The magnetization curve of the spin-1 Ising–Heisenberg comb with biquadratic exchange

Each cell n ∈ ℤ has spins aₙ and bₙ of length 1 (ħ = 1), and

H = H₀ − h Sᶻ_total, with H₀ = Σₙ [aᶻₙaᶻₙ₊₁ + 0.5 aₙ·bₙ + 0.2 (aₙ·aₙ₊₁)²].

Bound M, the ground state's Sᶻ per cell, for h ≥ 0.

Bounds on energies, M and h are rounded outwards (lower ones down, upper ones up). Widths come from the printed bounds.

Let e(h) be the ground-state energy per cell. At h = 2, the translates of

K = 0.54 aᶻ₁aᶻ₂ + 0.46 aᶻ₂aᶻ₃ + 0.42 a₁·b₁ + 0.08 a₂·b₂ + 0.08 (a₁·a₂)² + 0.12 (a₂·a₃)² − 0.84 aᶻ₁ − 0.82 aᶻ₂ − 0.34 aᶻ₃ − 1.78 bᶻ₁ − 0.22 bᶻ₂

add up to H. The lowest sectors of K begin at −2.702 for total Sᶻ = 1 (45 states), −2.694 for 2 (30), −2.7313 for 3 (15) and −2.575 for 4 (5). So e(2) ≥ −2.732.

Below, L ≤ e comes in the same way from clusters of up to six spins, with the best added operator that cancels between translates. These are separate certificates, which are not printed, and L(2) = −2.714 improves on the bound from K. A matrix-product state with ⟨H₀⟩ ≤ ε and magnetization m (both rounded safely) gives e ≤ U = ε − hm, rounded up. Reversing all spins shows that M ≥ 0 for h > 0. A ground state at h is a trial state at h′, so (h′ − h)M ≤ U(h) − L(h′), and the best h′ on each side gives the last column. A cluster certificate proves M = 2 for h > 2.619.

h | ε | m | U | L | proved M
0 | −1.2341 | 0 | −1.2341 | −1.2359 | within ±0.0072
0.25 | −1.2341 | 0 | −1.2341 | −1.2359 | 0 to 0.078
0.5 | −1.0015 | 0.5 | −1.2515 | −1.2536 | 0.06 to 0.76
0.75 | −0.6823 | 1 | −1.4323 | −1.4414 | 0.71 to 1.02
1 | −0.6823 | 1 | −1.6823 | −1.692 | 0.963 to 1.027
1.25 | −0.6823 | 1 | −1.9323 | −1.944 | 0.981 to 1.040
1.5 | −0.6823 | 1 | −2.1823 | −2.197 | 0.987 to 1.064
1.75 | −0.6823 | 1 | −2.4323 | −2.452 | 0.99 to 1.13
2 | −0.6823 | 1 | −2.6823 | −2.714 | 0.99 to 1.28
2.25 | 0.391 | 1.5 | −2.984 | −3.002 | 1.08 to 1.51
2.5 | 0.39099 | 1.5 | −3.35901 | −3.35902 | 1.42 to 1.77
2.75 | 1.7 | 2 | −3.8 | −3.8 | 2

The trial energy −1.2341 exceeds L(0.25) by at most 0.0018, so M ≤ 0.0018/(0.25 − h) below 0.25. For 0 < h ≤ 0.1875, this keeps M within 0 to 0.029. The trial state at h = 0 has, averaged over n, ⟨aᶻₙaᶻₙ₊₁⟩ = −0.880, ⟨aₙ·bₙ⟩ = −1.404 and ⟨(aₙ·aₙ₊₁)²⟩ = 1.740.

The trial energy −0.6823 − h exceeds L(0.75) by at most 0.0091 and L(2) by at most 0.0317, so 1 − 0.0091/(h − 0.75) ≤ M ≤ 1 + 0.0317/(2 − h) in between. For 1.0625 ≤ h ≤ 1.6875, this keeps M within 0.97 to 1.11, where 1 is 1/2 of saturation. The trial state at h = 0.75 has, averaged over n, ⟨aᶻₙ⟩ = 0.026, ⟨bᶻₙ⟩ = 0.974, ⟨aᶻₙaᶻₙ₊₁⟩ = −0.922, ⟨aₙ·bₙ⟩ = −0.202 and ⟨(aₙ·aₙ₊₁)²⟩ = 1.704.

The trial states stay at m ≈ 3/2 (3/4 of saturation) from h = 2.25 to 2.5, but with U − L up to 0.018 there, M is held only loosely. The trial state at h = 2.5 has, averaged over n, ⟨aᶻₙ⟩ = 0.526, ⟨bᶻₙ⟩ = 0.974, ⟨aᶻₙaᶻₙ₊₁⟩ = 0.053, ⟨aₙ·bₙ⟩ = 0.276 and ⟨(aₙ·aₙ₊₁)²⟩ = 1.000.

At h = 1.5, the rows 0.75 and 2 give (−1.4414 + 2.1823)/0.75 ≤ M ≤ (−2.1823 + 2.714)/0.5. That interval depends on the cluster (a run of sites in the order a₁, b₁, a₂, …) as follows. The row a₁…a₃ beats the −2.732 of K on the same cluster, because K has only simple weights and no other added operator.

best of up to three clusters of each length, by the sum of both L | L(0.75) | L(2) | M(1.5) | width, as a part of saturation | time
a₁b₁a₂ | −1.601 | −2.85 | 0.77 to 1.34 | 29% | 0.1 s
a₁…b₂ | −1.6 | −2.85 | 0.77 to 1.34 | 29% | 0.2 s
a₁…a₃ | −1.444 | −2.715 | 0.984 to 1.066 | 4.1% | 0.6 s
first table (up to 6 spins) | −1.4414 | −2.714 | 0.987 to 1.064 | 3.9% | 3 s

The rounded table can't prove an exactly flat plateau, but it limits how wide one can be. A state of magnetization M has ⟨H₀⟩ ≥ L + hM for every row of the first table. To be a ground state it must lie at or below every trial energy, which is possible only between the fields listed here for chosen values of M, and in any case not beyond the saturation bound 2.619.

M | ⟨H₀⟩ ≥ | lowest h | highest h
0 | −1.2359 | 0 | (−1.0015 + 1.2359)/0.5 ≤ 0.47
1 | −0.6914 | (−0.6914 + 1.0015)/(1 − 0.5) ≥ 0.62 | (0.39099 + 0.6914)/(1.5 − 1) ≤ 2.17
3/2 | 0.39098 | (0.39098 + 0.6823)/(1.5 − 1) ≥ 2.14 | (1.7 − 0.39098)/(2 − 1.5) ≤ 2.62